The Ising ferromagnet in a field on the king's-move lattice, from its Lee–Yang zeros

The infinite king's-move lattice has a site at each integer (r₁,r₂). Bonds join sites that differ by (1,0), (0,1), (1,−1) or (1,1). Relative to all spins up, each bond of unlike spins has weight u = e^(−2βJ) = 4/5, and each down spin z = e^(−2βh) = 1/3. Bound p = lim (ln Z)/N per site.

Bounds, including that on the zeros' angle, are rounded outwards (lower ones down, upper ones up). Gaps come from the printed numbers.

By Lee and Yang all zeros lie at z = e^(iθ), so p is the mean of g(x) = ½ ln(4/9 + (1/3)x) over x = 2 − 2cos θ in [0, 4], and g's derivatives alternate in sign. The cluster expansion p = Σ bₖzᵏ gives cₖ = ⟨cos kθ⟩ = −k bₖ, and then ⟨x⟩ = 2 − 2c₁, ⟨x²⟩ = 6 − 8c₁ + 2c₂, and so on.

A cell has one site of coordination 8, four bonds, four triangles and twelve four-rings. Expanding the density of down spins on Weitz's tree of self-avoiding walks gives:
b₁ = u⁸, so c₁ ≈ −0.1678
b₂ = 4u¹⁴ − (9/2)u¹⁶, so c₂ ≈ −0.09852
b₃ = 4u¹⁸ + 16u²⁰ − 52u²² + (97/3)u²⁴, so c₃ ≈ −0.07657
b₄ = u²⁰ + 8u²² + 29u²⁴ + 12u²⁶ − 419u²⁸ + 652u³⁰ − (1133/4)u³², so c₄ ≈ −0.06414
b₅ = 9u²⁴ + 16u²⁶ + 64u²⁸ + 48u³⁰ − 540u³² − 2204u³⁴ + 8112u³⁶ − 8276u³⁸ + (13856/5)u⁴⁰, so c₅ ≈ −0.05336
b₆ = 6u²⁶ + 28u²⁸ + 80u³⁰ + 31u³² + 202u³⁴ − 1244u³⁶ − 5270u³⁸ − 1912u⁴⁰ + (213280/3)u⁴² − 140608u⁴⁴ + 106690u⁴⁶ − (58193/2)u⁴⁸, so c₆ ≈ −0.04311

For k = 0, 1, …, the moments mₖ = ⟨xᵏ⟩ begin 1, 912322/390625, then about 7.14514, 24.0041, 84.3704, 304.535. The means of (4 − x)xᵏ begin 650178/390625, then about 2.19703, 4.57647, 11.6460, 32.9460. These means, and the rules and series below, use the unrounded cₖ.

A Gauss, Radau or Lobatto rule replaces the spectrum by a few weighted nodes with the same moments up to order K, fixing none, one or both ends of x's range as nodes. The others are the roots of a polynomial that is orthogonal under the weight which vanishes at those ends. The rule integrates a Hermite interpolant of g, whose remainder has one sign, so rules with a node at 0 give lower bounds and the others upper bounds.
K = 1: Lobatto gives 0.4161 g(0) + 0.5839 g(4) ≈ −0.169 + 0.168, so p ≥ −0.001.
   Gauss gives g(2.336), so p ≤ 0.101.
K = 2: Radau gives 0.2366 g(0) + 0.76342 g(3.0593) ≈ −0.0959 + 0.1456, so p ≥ 0.049.
   Radau gives 0.6211 g(1.320) + 0.3789 g(4) ≈ −0.038 + 0.109, so p ≤ 0.071.
K = 3: Lobatto gives 0.15243 g(0) + 0.5502 g(2.083) + 0.29736 g(4) ≈ −0.06181 + 0.03575 + 0.08555, so p ≥ 0.0594.
   Gauss, from the roots of x² − 4.32821x + 2.96357, gives 0.43463 g(0.85270) + 0.56537 g(3.4755) ≈ −0.0688 + 0.1334, so p ≤ 0.0646.
K = 4: Radau, from the roots of x² − 5.09785x + 5.31814, gives 0.104743 g(0) + 0.422944 g(1.4632) + 0.472313 g(3.6347) ≈ −0.0425 − 0.0149 + 0.1191, so p ≥ 0.0617.
   Radau, from the roots of x² − 3.3435x + 1.6638, gives 0.32654 g(0.60829) + 0.44034 g(2.7352) + 0.23312 g(4) ≈ −0.0710 + 0.0671 + 0.0671, so p ≤ 0.0632.

Gaps are relative to the last row's midpoint, p ≈ 0.0626.
K | p ≥ | p ≤ | gap/p
5 | 0.06238 | 0.06274 | 0.58%
6 | 0.062536 | 0.062635 | 0.16%
These rules and 6 exact moments took 0.7 s. Up to K = 1 the lower rules don't beat the trivial p ≥ 0. The cluster expansion begins with about 0.05592 + 0.005473 + 0.0009453 + 0.0001980 ≈ 0.06254. Over a range of z, until the bounds grow wide, K = 6 gives:
z | p ≥ | p ≤
1/10 | 0.017297 | 0.017298
1/4 | 0.045487 | 0.045502
1/3 | 0.062536 | 0.062635
1/2 | 0.0999 | 0.1014
3/4 | 0.158 | 0.179

The magnetization is M = ⟨(8/9)/(4/9 + (1/3)x)⟩. That function's derivatives have the opposite signs, so the K = 6 rules swap sides and give 0.8579 ≤ M ≤ 0.8593. The lowest node of the upper rule for p, x = 0.375, proves that zeros come within 0.623 radians of z = 1.